Carrying a lower bound's operators from one geometry to the next: 3 electrons in 4 orbitals of HBe···H···H with H1 1.32 Å from Be and 1.48 Å from H4

The reacting complex HBe···H···H, with H1 1.32 Å from Be and 1.48 Å from H4, in a straight line. We keep 3 electrons in 4 localized ROHF/6-31G* orbitals of the doublet, and freeze the other 4. Filled in the mean field: 1 = σ(H1–Be). Half filled: 2 = s(H4). Empty: 3 = p(Be), 4 = σ*(H1–Be).

Let a_p and b_p remove an up and a down electron from orbital p, and E_pq = a_p†a_q + b_p†b_q. Then H = Σ h_pq E_pq + ½ Σ (pq|rs) (E_pq E_rs − δ_qr E_ps) is defined by these rounded integrals, with h_pq = h_qp and (pq|rs) = (qp|rs) = (rs|pq). Any others are set to zero. That can drop small repulsion integrals, apart from their mean field, which we add to h. With that and the rounding, this H is only a model of the active space. Energies are in millihartree.
h11 = −1358, h22 = −1020, h33 = −680, h44 = −568, h12 = −24, h14 = −169, h24 = −7
(11|11) = 556, (11|22) = 319, (11|33) = 319, (11|44) = 526, (22|22) = 584, (22|33) = 189, (22|44) = 292, (33|33) = 365, (33|44) = 323, (44|44) = 537
(12|12) = 40, (13|13) = 26, (14|14) = 124, (23|23) = 4, (24|24) = 16, (34|34) = 28
(11|12) = −53, (11|14) = 113, (11|24) = 4, (22|12) = 77, (22|14) = 47, (22|24) = −50, (33|12) = −42, (33|14) = −26, (33|24) = 28, (44|12) = −51, (44|14) = 125, (44|24) = 3
(12|24) = −16, (13|23) = −10, (13|34) = −25, (14|24) = −22, (23|34) = 10

E₀ is the lowest energy of this finite-basis H for 3 electrons with total spin 1/2. ⟨H⟩ is linear in the moments γ_pq = ⟨E_pq⟩ and Γ(pq|rs) = ⟨E_pq E_rs⟩ − δ_qr γ_ps, the spin-free one- and two-electron reduced density matrices (RDMs). As H is real, we can take the state to be real, with γ_pq = γ_qp and Γ(pq|rs) = Γ(rs|pq) = Γ(qp|sr). Minimizing ⟨H⟩ over all values of the moments that meet a chosen set of necessary conditions is a semidefinite program, and gives a lower bound (the variational 2-RDM method, or bootstrap).

Our operators are the excitations E_pq, the triplet excitations M_pq = √6 b_p†a_q, the singlet pairs S_pq = b_q a_p + b_p a_q, the triplet pairs T_pq = √6 a_q a_p, the hole pairs S† and T†, and c_p = √2 a_p and c†. The square roots only clear fractions. Averaging a state over all directions of its spin leaves γ and Γ unchanged, so we always do so, for trial states too. Then γ and Γ determine the averages of our operators' products. Normal ordering gives
⟨M_pq†M_rs⟩ = 3δ_pr γ_qs − Γ(qp|rs) − 2Γ(qs|rp)
⟨S_pq†S_rs⟩ = Γ(pr|qs) + Γ(ps|qr)
⟨T_pq†T_rs⟩ = Γ(pr|qs) − Γ(ps|qr)

The N-representability conditions that we impose are:
- Sum rules, two for the number of electrons and one for the total spin: Σ γ_pp = 3, Σ_r Γ(pq|rr) = 2γ_pq and Σ Γ(pq|qp) = 0.
- Box bounds: 0 ≤ γ_pp ≤ 2, 0 ≤ Γ(pp|qq) ≤ 4, and any other γ is within ±1 and Γ within ±2.
- ⟨A†A⟩ ≥ 0 for each single operator A above.
- The square O†O has ⟨O†O⟩ ≥ 0 for every real combination O of the operators in a chosen basis, so that their moment matrix ⟨A†B⟩ is positive semidefinite. It has a block for each type of operator, and the constant 1 counts as type E. Complete blocks give the P (S, T), Q (S†, T†) and G (E, M) conditions.

This H is small enough to diagonalize, so we do that first. To make a trial state, we take the main kets of the exact lowest state, and optimize and round their amplitudes. This trial state, which we don't normalize, gives an upper bound. In its kets, pq creates the singlet pair a_p†b_q† + a_q†b_p†, pp creates a_p†b_p†, and a lone p creates a_p†.
ψ = 200|11 2⟩ − 16|44 2⟩ − 5|24 1⟩ − 5|33 2⟩ − 4|44 1⟩ − 3|33 1⟩ − 2|14 2⟩
Its energy is U ≈ −2593.953, and its correlation energy, counted from its first ket, is 12.0. The orbitals hold 1.98, 1.00, 0.00 and 0.01 electrons, each rounded separately. By the gap we mean U minus the lower bound, and by a gain or loss a rise or fall of the lower bound. We also solve with complete blocks beforehand, and use that bound and E₀ to judge our progress and decide when to stop.

We start with an empty basis. The bound is then −5678.

At each step we look for single operators or small groups that would rule out the current minimizer, and shortlist them, mainly by cheap estimates that use ψ. We try each candidate by solving again, and keep the one that raises the bound most per operator. Those that we show or work through are picked afterwards: the winner, and a sample that favours large gains and violations. Choices are made before rounding, and ties or very near ties are broken arbitrarily. Gains, losses and computed bounds follow from the rounded gaps, so a very small gain or loss shows as zero. Moments, matrix entries, weights and other diagnostics are each rounded from unrounded values, so they can disagree in the last digits, or show as zero when small. Numbers are computed in floating point unless they are called proved. Proved bounds are rounded outwards, and the windows between them come from the printed numbers, as do percentages. By the minimizer we mean the optimal moments, taken near their analytic centre if they aren't unique.

In tables, O combines the new operators, and perhaps some already in the basis, so that its square has a negative average at the minimizer.

Steps 1 to 17, showing only what we keep:
step | gap | add | O | ⟨O†O⟩ | in ψ | gain
1 | 3084 | S12†, S22† | S12† + S22† | −12 | <0.1 | 724
2 | 2360 | S24† | S12† − 0.9 S24† | −6.4 | 0.75 | 230
3 | 2130 | E14, E33 | E14 − E33 | −4.0 | 0.02 | 542
4 | 1588 | E41 | E14 + 0.6 E41 | −1.7 | 0.54 | 225
5 | 1363 | E24 | E24 + E33 | −4.0 | 0.01 | 263
6 | 1100 | E22 | E14 − 0.8 E22 | −2.5 | 0.65 | 234
7 | 866 | S11†, S14†, S33† | S11† − S12† − 0.7 S14† + 0.7 S33† | −30 | 1.8 | 403
8 | 463 | 1 | E14 − 0.5 E22 + 0.8 | −1.6 | 0.11 | 124
9 | 339 | E13, E23, E34, E43 | E43 + 0.9 E23 − 0.8 E13 + 0.7 E34 | −14 | <0.1 | 254
10 | 85.2 | E42 | E24 + 0.8 E42 | −2.5 | 0.64 | 45.5
11 | 39.7 | E12 | E12 − E14 | −4.0 | 0.02 | 20.6
12 | 19.13 | S44† | S11† + 0.2 S44† + 0.1 S33† | −0.10 | 0.080 | 4.59
13 | 14.54 | E11 | E14 − 0.8 E33 − 0.4 E11 + 0.1 E41 + 0.8 | −0.031 | 0.0062 | 2.91
14 | 11.63 | E21 | E24 − 0.2 E21 | −0.045 | 0.031 | 1.69
15 | 9.94 | E32 | E23 + 0.2 E32 | −0.058 | 0.041 | 1.82
16 | 8.12 | S11, S44 | S44 + 0.1 S11 | −0.050 | 0.0032 | 1.97
17 | 6.15 | E31 | E13 + 0.1 E31 − 0.1 E32 | −0.0086 | 0.018 | 1.14

The dual solution is a certificate: it writes ⟨H⟩ as the bound plus nonnegative terms, such as weighted squares. A term's slack is its value in ψ, so the slacks add up to the gap and show where the bound, or ψ, falls short. In a tight certificate, an operator's square can therefore have a large weight only if the operator nearly annihilates ψ. A certificate's split into squares isn't unique, so squares that we quote in different places can come from different splits. If a square averages to −v at the minimizer, forcing it up to zero should raise the bound by about kv²/2, where k is its stiffness. A new operator often gains more than that, since it allows other squares too. One extra solve gives the stiffness of every square: 1/k = gᵀ(∇²Φ)⁻¹g, where g is the gradient of that average with respect to the independent moments, and Φ = −μ Σ log det is the interior-point solver's barrier, summed over the blocks and scalar inequalities, at the central path's point with μ = gap/200.

Step 18. The gap is 5.01. We try 22 candidates, and show 6.
Slack in each block or other part of the certificate, leaving out any that rounds to zero: box bounds 0.1, single operators 0.6, E 3.7, S 0.2, S† 0.4.
Terms with most slack, taking at most one from each block: the square of E24 − E14 + 0.47 E33 − 0.34 E22 + … with weight 77 has 1.5; the square of T14 with weight 141 has 0.43; the square of S11† + 0.31 S14† + 0.15 S22† − 0.12 S12† + … with weight 56 has 0.41.
The off-diagonal moments that lower the minimizer's energy most, relative to ψ, are Γ(14|14) = −0.189 (−0.159 in ψ; coefficient 124 in ⟨H⟩, counting every term with this moment), Γ(12|24) = 0.10 (0.04 in ψ; coefficient −32 in ⟨H⟩), Γ(13|13) = −0.11 (−0.05 in ψ; coefficient 26 in ⟨H⟩) and Γ(11|12) = 0.015 (0.000 in ψ; coefficient −106 in ⟨H⟩).
add | lowest eigenvector of the enlarged matrix | eigenvalue −v | eigenvector's square in ψ | k | kv²/2 | gain
M11, M12 | 0.9 M11 − 0.5 M12 | −0.010 | 0.0035 | 970 | 0.05 | 0.07
M11, M42, M44 | 0.8 M44 + 0.5 M11 − 0.04 M42 | −0.013 | 0.0093 | 3100 | 0.26 | 0.28
M42, M44 | M44 − 0.05 M42 | −0.0074 | 0.010 | 4900 | 0.13 | 0.15
S22 | 0.7 S22 + 0.7 S44 + 0.06 S11 | −0.10 | 0.001 | 68 | 0.34 | 0.25
S33 | 0.8 S33 + 0.6 S44 + 0.1 S11 | −0.040 | 0.0067 | 740 | 0.59 | 0.65
T14, T24 | 0.8 T14 − 0.6 T24 | −0.015 | 0.0047 | 2900 | 0.33 | 0.88
We keep S33, which takes a singlet pair from p(Be). To see why S33 and S11 go together, note that S33|33 2⟩ = S11|11 2⟩. These kets have amplitudes −5 and 200 in ψ, so they cancel in S33 + 0.025 S11. Its square averages to 0.00089 in ψ, against 0.0034 for S33 alone. The new certificate has S33 in the square of S33 + 0.16 S44 + 0.05 S11, with weight 47, and its cross terms with S33 supply 10 of the coefficient 26 of Γ(13|13) in ⟨H⟩.

Step 19. The gap is 4.36. We try 16 candidates, and show 8.
(a) The minimizer has Γ(12|44) = 0.013 (0.003 in ψ; coefficient −102 in ⟨H⟩), Γ(14|42) = −0.005 (−0.002 in ψ; coefficient −44 in ⟨H⟩), Γ(14|41) = 0.004 (−0.001 in ψ; coefficient 124 in ⟨H⟩), Γ(11|44) = 0.004, Γ(22|44) = 0.009 and Γ(24|42) = −0.002. For O = T14 − 0.7 T24,
⟨O†O⟩ = [Γ(11|44) − Γ(14|41)] + 0.49[Γ(22|44) − Γ(24|42)] − 1.4[Γ(12|44) − Γ(14|42)] = 0.0000 + 0.0054 − 0.0252 = −0.0198, against 0.0059 in ψ.
Adding T14 and T24 would give the enlarged matrix the lowest eigenvalue −0.013, whose eigenvector's square has stiffness 3000, which suggests a gain of 0.25. They gain 0.68.
(b) The minimizer has Γ(24|24) = −0.048 (0.00 in ψ; coefficient 16 in ⟨H⟩), Γ(22|22) = 0 and Γ(44|44) = 0.02. For O = S22 + 0.8 S44,
⟨O†O⟩ = 2Γ(22|22) + 1.28Γ(44|44) + 3.2Γ(24|24) = 0.000 + 0.026 − 0.154 = −0.128, against 0.017 in ψ.
Adding S22 would give eigenvalue −0.10 and stiffness 69, so we expect 0.35. It gains 0.26.
(c) The minimizer has Γ(13|23) = 0.069 (0.01 in ψ; coefficient −20 in ⟨H⟩), Γ(11|11) = 1.97, Γ(11|12) = 0.01, Γ(11|22) = 1.97, Γ(12|21) = −0.98, Γ(13|13) = −0.07 and Γ(33|33) = 0.0028. For O = S33 − 0.1 S12 + 0.04 S11,
⟨O†O⟩ = 2Γ(33|33) + 0.01[Γ(11|22) + Γ(12|21)] + 0.0032Γ(11|11) − 0.4Γ(13|23) + 0.16Γ(13|13) − 0.016Γ(11|12) = 0.0056 + 0.0099 + 0.0063 − 0.0276 − 0.0112 − 0.0002 = −0.0172, against 0.0058 in ψ.
Adding S12 would give eigenvalue −0.026 and stiffness 1300, so we expect 0.44. It gains 1.03.
Gains from other candidates: M11 and M44 → 0.23; M14 and M41 → 0.41; M42 and M44 → 0.16; S14 → 0.35; T12 and T14 → 0.23.
We keep S12, which takes a singlet pair from σ(H1–Be) and s(H4).

Step 20. The gap is 3.33. We try 3 candidates.
Off the diagonal, the energy is lowered most by Γ(14|14) = −0.183 (−0.159 in ψ; coefficient 124 in ⟨H⟩), Γ(12|24) = 0.10 (0.04 in ψ; coefficient −32 in ⟨H⟩), Γ(11|12) = 0.018 (0.000 in ψ; coefficient −106 in ⟨H⟩) and Γ(13|13) = −0.09 (−0.05 in ψ; coefficient 26 in ⟨H⟩).
As a check, we then solve for each operator not yet in block S, with these gains: S13 → 0.00; S14 → 0.56; S22 → 0.22; S23 → 0.00; S24 → 0.14; S34 → 0.00.
The best of these is also the best of our candidates. We keep S14, which takes a singlet pair from σ(H1–Be) and σ*(H1–Be). Since S14 takes an electron from the nearly empty σ*(H1–Be), it nearly annihilates ψ, and its square averages to only 0.0004 there. The new certificate has S14 in the square of S44 + 0.99 S14 − 0.41 S33 + 0.07 S11 + …, with weight 48, and its cross terms with S14 supply 190 of the coefficient 250 of Γ(14|44) in ⟨H⟩.

With 28 operators added, the gap is 2.773. We stop here to keep the program small. The gap misses our target of 2.092 by a factor of about 1.33, so we loosen our targets for the later geometries by that factor. We try removing each operator in turn, and drop S12†, which adds little. The gap is then 2.774.

The sum-of-squares certificate for the conditions that we chose, rounded to rational numbers and verified in exact arithmetic, proves E₀ ≥ −2596.728. These are some of its main squares:
weight | operator | slack
211 | S44 + 0.23 S14 + 0.09 S11 + 0.04 S33 + … | 0.12
149 | E22 + 0.85 E12 − 0.31 E24 − 1.02 + … | 0.53
139 | E14 − 0.31 E33 − 0.14 E12 − 0.11 E24 + … | 0.14
51 | S11† + 0.86 S14† + 0.17 S22† + 0.1 S44† + … | 0.14
Note that S44|44 2⟩ = S11|11 2⟩. These kets have amplitudes −16 and 200 in ψ, so they cancel in S44 + 0.08 S11. Its square averages to 0.0016 in ψ, against 0.027 for S44 alone.
Note that E22|11 2⟩ = |11 2⟩. So this ket of ψ is annihilated by E22 − 1. Its square averages to 0.001 in ψ, against 1.0 for E22 alone.
Since E14 takes an electron from the nearly empty σ*(H1–Be), it nearly annihilates ψ, and its square averages to only 0.013 there.

With the trial state, we have proved −2596.728 ≤ E₀ ≤ −2593.953, a window of 2.775, or 23% of ψ's correlation energy. Our earlier diagonalization gave E₀ ≈ −2593.984, so the lower bound is off by 2.744 and the upper by 0.031.

The next geometry: 3 electrons in 4 orbitals of HBe···H···H with H1 1.68 Å from Be and 0.89 Å from H4. The orbitals are now 1 = σ(Be–H1–H4), 2 = sp(Be) − s(H4), 3 = p(Be), 4 = σ*(Be–H1–H4). We number each geometry's orbitals to match the last as well as we can, by their names, integrals and mean-field density, and carry each operator over by those numbers. H now has these integrals:
h11 = −1487, h22 = −951, h33 = −651, h44 = −689, h12 = 35, h14 = 134, h24 = 109
(11|11) = 567, (11|22) = 385, (11|33) = 242, (11|44) = 553, (22|22) = 375, (22|33) = 302, (22|44) = 386, (33|33) = 365, (33|44) = 261, (44|44) = 583
(12|12) = 83, (13|13) = 7, (14|14) = 132, (23|23) = 37, (24|24) = 75, (34|34) = 13
(11|12) = −48, (11|14) = −89, (11|24) = −76, (22|12) = 14, (22|14) = −11, (33|12) = 55, (33|14) = −14, (33|24) = 59, (44|12) = −29, (44|14) = −114, (44|24) = −66
(12|14) = −43, (12|24) = 67, (13|23) = 15, (13|34) = 8, (14|24) = −17, (23|34) = 21

As before, we first diagonalize H, solve with complete blocks, and make a trial state:
ψ = 200|11 2⟩ + 17|24 1⟩ − 17|44 2⟩ + 8|14 2⟩ − 7|22 4⟩ + 3|33 1⟩ − 2|44 1⟩
Its energy is U ≈ −2692.928, and its correlation energy, counted from its first ket, is 22. The orbitals hold 1.97, 1.00, 0.00 and 0.03 electrons.

With the same 27 operators, the bound is −2708.54 and the gap is 15.61. This is what removing some of them would lose, for the last H and for this one:
operator | loss before | loss now
E11 | 0.28 | 6.15
E13 | 34.7 | 36.2
E14 | 44.7 | 32.2
E22 | 315 | 88.6
E32 | 0.131 | 18.2
S11 | 5.06 | 4.51
S33 | 1.65 | 0.74
S22† | 5.16 | 7.50
S24† | 0.063 | 1.83

Step 1. The gap is 15.61. We try 22 candidates.
Slack by part: single operators 4.6, E 9.6, S 0.4, S† 1.0.
Terms with most slack: the square of E23 + 0.29 E13 + 0.26 E32 + 0.25 E34 + … with weight 70 has 4.6; the square of T14 with weight 95 has 2.0.
Off the diagonal, the energy is lowered most by Γ(14|14) = −0.23 (−0.17 in ψ; coefficient 132 in ⟨H⟩), Γ(23|23) = −0.23 (0.00 in ψ; coefficient 37 in ⟨H⟩) and Γ(24|24) = −0.09 (0.00 in ψ; coefficient 75 in ⟨H⟩).
As a check, we then solve for each operator not yet in block S, with these gains: S13 → 0.00; S22 → 7.05; S23 → 0.00; S24 → 0.51; S34 → 0.00.
And for each not yet in block S†: S12† → 0.27; S13† → 0.00; S23† → 0.00; S34† → 0.00.
The best of these is also the best of our candidates. We keep S22, which takes a singlet pair from sp(Be) − s(H4).

Step 2. The gap is 8.56. We try 22 candidates, and show 10.
Terms with most slack: the square of E12 + 0.89 E24 − 0.56 E14 + 0.45 E33 + … with weight 153 has 2.0; the square of T14 with weight 70 has 1.5; the square of T24 with weight 44 has 1.3.
(a) The minimizer has Γ(14|14) = −0.23 (−0.17 in ψ; coefficient 132 in ⟨H⟩) and Γ(12|14) = 0.062 (0.034 in ψ; coefficient −86 in ⟨H⟩). For A = M14, B = M21, C = M22 and D = M41,
⟨A†A⟩ = 3γ44 − 2Γ(11|44) − Γ(14|41) = 0.068
⟨A†B⟩ = −3Γ(12|14) = −0.19, ⟨B†B⟩ = 3γ11 − 2Γ(11|22) − Γ(12|21) = 2.98
⟨A†C⟩ = −2Γ(12|24) − Γ(14|22) = 0.34, ⟨B†C⟩ = 3γ12 − 3Γ(12|22) = 0.01, ⟨C†C⟩ = 3γ22 − 3Γ(22|22) = 2.93
⟨A†D⟩ = −3Γ(14|14) = 0.69, ⟨B†D⟩ = −2Γ(11|24) − Γ(12|41) = 0.02, ⟨C†D⟩ = −2Γ(12|24) − Γ(14|22) = 0.34, ⟨D†D⟩ = 3γ11 − 2Γ(11|44) − Γ(14|41) = 5.87
So O = A + 0.1B − 0.1C − 0.1D has ⟨O†O⟩ = −0.052, against 0.017 in ψ.
Adding M14, M21, M22 and M41 would give eigenvalue −0.054 and stiffness 1700, so we expect 2.5. They gain 4.56.
(b) The minimizer has Γ(23|43) = −0.009 (0.002 in ψ; coefficient 42 in ⟨H⟩), Γ(22|44) = 0.008 (0.027 in ψ), Γ(12|24) = −0.17 (−0.13 in ψ; coefficient 134 in ⟨H⟩), Γ(11|22) = 1.93, Γ(12|21) = −0.94, Γ(13|23) = −0.031, Γ(14|22) = 0.00, Γ(24|42) = 0.008 and Γ(33|33) = 0.002. For O = S24 + 0.8 S33 + 0.2 S12,
⟨O†O⟩ = [Γ(22|44) + Γ(24|42)] + 1.28Γ(33|33) + 0.04[Γ(11|22) + Γ(12|21)] + 3.2Γ(23|43) + 0.4[Γ(12|24) + Γ(14|22)] + 0.64Γ(13|23) = 0.016 + 0.003 + 0.040 − 0.029 − 0.068 − 0.020 = −0.058, against 0.0068 in ψ.
Adding S24 would give eigenvalue −0.039 and stiffness 940, so we expect 0.71. It gains 0.85.
Gains from other candidates: M11 and M21 → 0.00; M11 and M33 → 0.05; M14, M21 and M41 → 0.44; M14, M22 and M41 → 2.34; M24 and M44 → 0.01; M33 and M44 → 0.05; S12† → 0.17; T12 and T24 → 0.42.
We keep M14, M21, M22 and M41. Note that M14|44 2⟩ = −M41|11 2⟩. These kets have amplitudes −17 and 200 in ψ, so they cancel in M14 − 0.085 M41. Its square averages to 0.025 in ψ, against 0.068 for M14 alone. The new certificate has M41 in the square of M14 − 0.1 M41 − 0.08 M22 + 0.04 M21, with weight 177, and its cross terms with M41 supply 104 of the coefficient 132 of Γ(14|14) in ⟨H⟩.

With 5 operators added, the gap is 4.00. We stop here, because the gap meets our loosened target of 6.87, and it meets the original one of 5.19 too. Complete blocks would leave 1.719. We try removing each operator in turn, and drop S33†, which adds little. The gap is then 4.05.

The sum-of-squares certificate for the conditions that we chose, rounded to rational numbers and verified in exact arithmetic, proves E₀ ≥ −2696.98. These are some of its main squares:
weight | operator | slack
178 | M14 − 0.1 M41 − 0.08 M22 + 0.04 M21 | 0.53
151 | E33 + 0.76 E24 + 0.57 E22 − 0.6 + … | 0.39
105 | E12 + 0.61 E24 − 0.54 E14 + 0.3 + … | 1.05
30 | S14† − 0.85 S11† − 0.38 S22† + 0.1 S24† + … | 0.12

With the trial state, we have proved −2696.98 ≤ E₀ ≤ −2692.92, a window of 4.06, or 18% of ψ's correlation energy. Our earlier diagonalization gave E₀ ≈ −2693.08, so the lower bound is off by 3.90 and the upper by 0.16.

The next geometry: 3 electrons in 4 orbitals of HBe···H···H with H1 1.98 Å from Be and 0.82 Å from H4. The orbitals are now 1 = σ(H1–H4), 2 = sp(Be) − s(H4), 3 = p(Be), 4 = σ*(H1–H4). H now has these integrals:
h11 = −1479, h22 = −873, h33 = −608, h44 = −716, h12 = 24, h14 = −94, h24 = −114
(11|11) = 606, (11|22) = 316, (11|33) = 210, (11|44) = 594, (22|22) = 393, (22|33) = 328, (22|44) = 329, (33|33) = 365, (33|44) = 224, (44|44) = 623
(12|12) = 43, (13|13) = 3, (14|14) = 153, (23|23) = 45, (24|24) = 47, (34|34) = 6
(11|12) = −59, (11|14) = 48, (11|24) = 79, (22|12) = 36, (22|14) = 28, (22|24) = −31, (33|12) = 38, (33|14) = 24, (33|24) = −49, (44|12) = −48, (44|14) = 66, (44|24) = 75
(12|14) = 44, (12|24) = −36, (13|23) = 9, (13|34) = −3, (14|24) = −28, (23|34) = −16

As before, we first diagonalize H, solve with complete blocks, and make a trial state:
ψ = 200|11 2⟩ − 20|44 2⟩ − 10|24 1⟩ + 8|22 4⟩ − 5|14 2⟩ − 4|44 1⟩ + 2|33 1⟩
Its energy is U ≈ −2656.663, and its correlation energy, counted from its first ket, is 21. The orbitals hold 1.97, 1.00, 0.00 and 0.03 electrons.

With the same 31 operators, the bound is −2659.82 and the gap is 3.16. This is what removing some of them would lose, for the last H and for this one:
operator | loss before | loss now
E12 | 84.7 | 106.3
E21 | 6.39 | 1.82
E22 | 77.7 | 148.4
E31 | 0.20 | 0.03
E41 | 1.99 | 2.55
E42 | 5.10 | 2.16
S22 | 9.23 | 9.20
S14† | 0.44 | 0.13
S44† | 0.73 | 0.36

Step 1. The gap is 3.16. We try 15 candidates, and show 8.
Terms with most slack: the square of E22 + E33 + 0.97 E12 − 0.9 + … with weight 82 has 0.8; the square of S14 + 0.89 S44 − 0.42 S33 + 0.34 S22 + … with weight 48 has 0.5; the square of M14 − 0.11 M41 + 0.06 M22 − 0.05 M21 with weight 165 has 0.39.
Off the diagonal, the energy is lowered most by Γ(14|14) = −0.211 (−0.197 in ψ; coefficient 153 in ⟨H⟩), Γ(14|24) = 0.053 (0.020 in ψ; coefficient −56 in ⟨H⟩) and Γ(12|24) = 0.098 (0.081 in ψ; coefficient −72 in ⟨H⟩).
add | eigenvector | −v | in ψ | k | kv²/2 | gain
M11, M12 | 0.9 M11 − 0.5 M12 + 0.2 M14 + … | −0.014 | 0.0060 | 320 | 0.03 | 0.06
M12 | M14 − 0.2 M12 − 0.1 M41 + 0.06 M22 + … | −0.00083 | 0.0026 | 5600 | <0.01 | 0.01
M24, M44 | 0.8 M44 + 0.5 M24 − 0.3 M14 + 0.04 M41 + … | −0.026 | 0.0059 | 390 | 0.13 | 0.48
M42 | M14 − 0.1 M41 + 0.06 M22 + 0.05 M42 + … | −0.0090 | 0.0047 | 28000 | 1.1 | 1.10
M44 | 0.7 M44 + 0.7 M14 − 0.07 M41 + 0.04 M22 + … | −0.0012 | 0.0090 | 18000 | 0.01 | 0.02
S24 | 0.7 S24 − 0.7 S33 + 0.2 S22 − 0.1 S44 + … | −0.026 | 0.0075 | 1100 | 0.37 | 0.30
T14, T24 | 0.9 T14 − 0.4 T24 | −0.0080 | 0.0043 | 2900 | 0.09 | 0.19
T12†, T14† | 0.9 T14† + 0.4 T12† | −0.010 | 0.0048 | 3200 | 0.16 | 0.16
We keep M42, which moves an electron from sp(Be) − s(H4) to σ*(H1–H4) and flips its spin. The new certificate has M42 in the square of M14 − 0.11 M41 + 0.06 M22 + 0.025 M42 + …, with weight 207, and its cross terms with M42 supply −31 of the coefficient −56 of Γ(14|24) in ⟨H⟩.

With 1 operator added, the gap is 2.064. We stop here, because the gap meets our loosened target of 2.950, and it meets the original one of 2.225 too. Complete blocks would leave 0.607. We try removing each operator in turn, and drop E32, which adds little. The gap is then 2.096.

The sum-of-squares certificate for the conditions that we chose, rounded to rational numbers and verified in exact arithmetic, proves E₀ ≥ −2658.759. These are some of its main squares:
weight | operator | slack
208 | E33 + 0.8 E22 − 0.56 E24 − 0.7 + … | 0.23
206 | M14 − 0.11 M41 + 0.06 M22 − 0.05 M21 + … | 0.19
58 | E14 + 0.75 E12 − 0.44 E24 + 0.26 E22 + … | 0.37
29 | S14† + 0.65 S11† + 0.33 S22† + 0.09 S24† + … | 0.11
Note that M14|44 2⟩ = −M41|11 2⟩. These kets have amplitudes −20 and 200 in ψ, so they cancel in M14 − 0.1 M41. Its square averages to 0.013 in ψ, against 0.072 for M14 alone.

With the trial state, we have proved −2658.759 ≤ E₀ ≤ −2656.662, a window of 2.097, or 10% of ψ's correlation energy. Our earlier diagonalization gave E₀ ≈ −2656.732, so the lower bound is off by 2.027 and the upper by 0.070.

Here is a summary, with the gap that each H has if we give it the final basis, or complete blocks:
H1–Be minus H1–H4 in Å | gap at first | added | dropped | kept | gap then | with the final basis | with complete blocks
−0.16 | 3084 | 28 | 1 | 27 | 2.774 | 1.782 | 0.563
0.79 | 15.61 | 5 | 1 | 31 | 4.05 | 4.29 | 1.719
1.16 | 3.16 | 1 | 1 | 31 | 2.096 | 2.096 | 0.607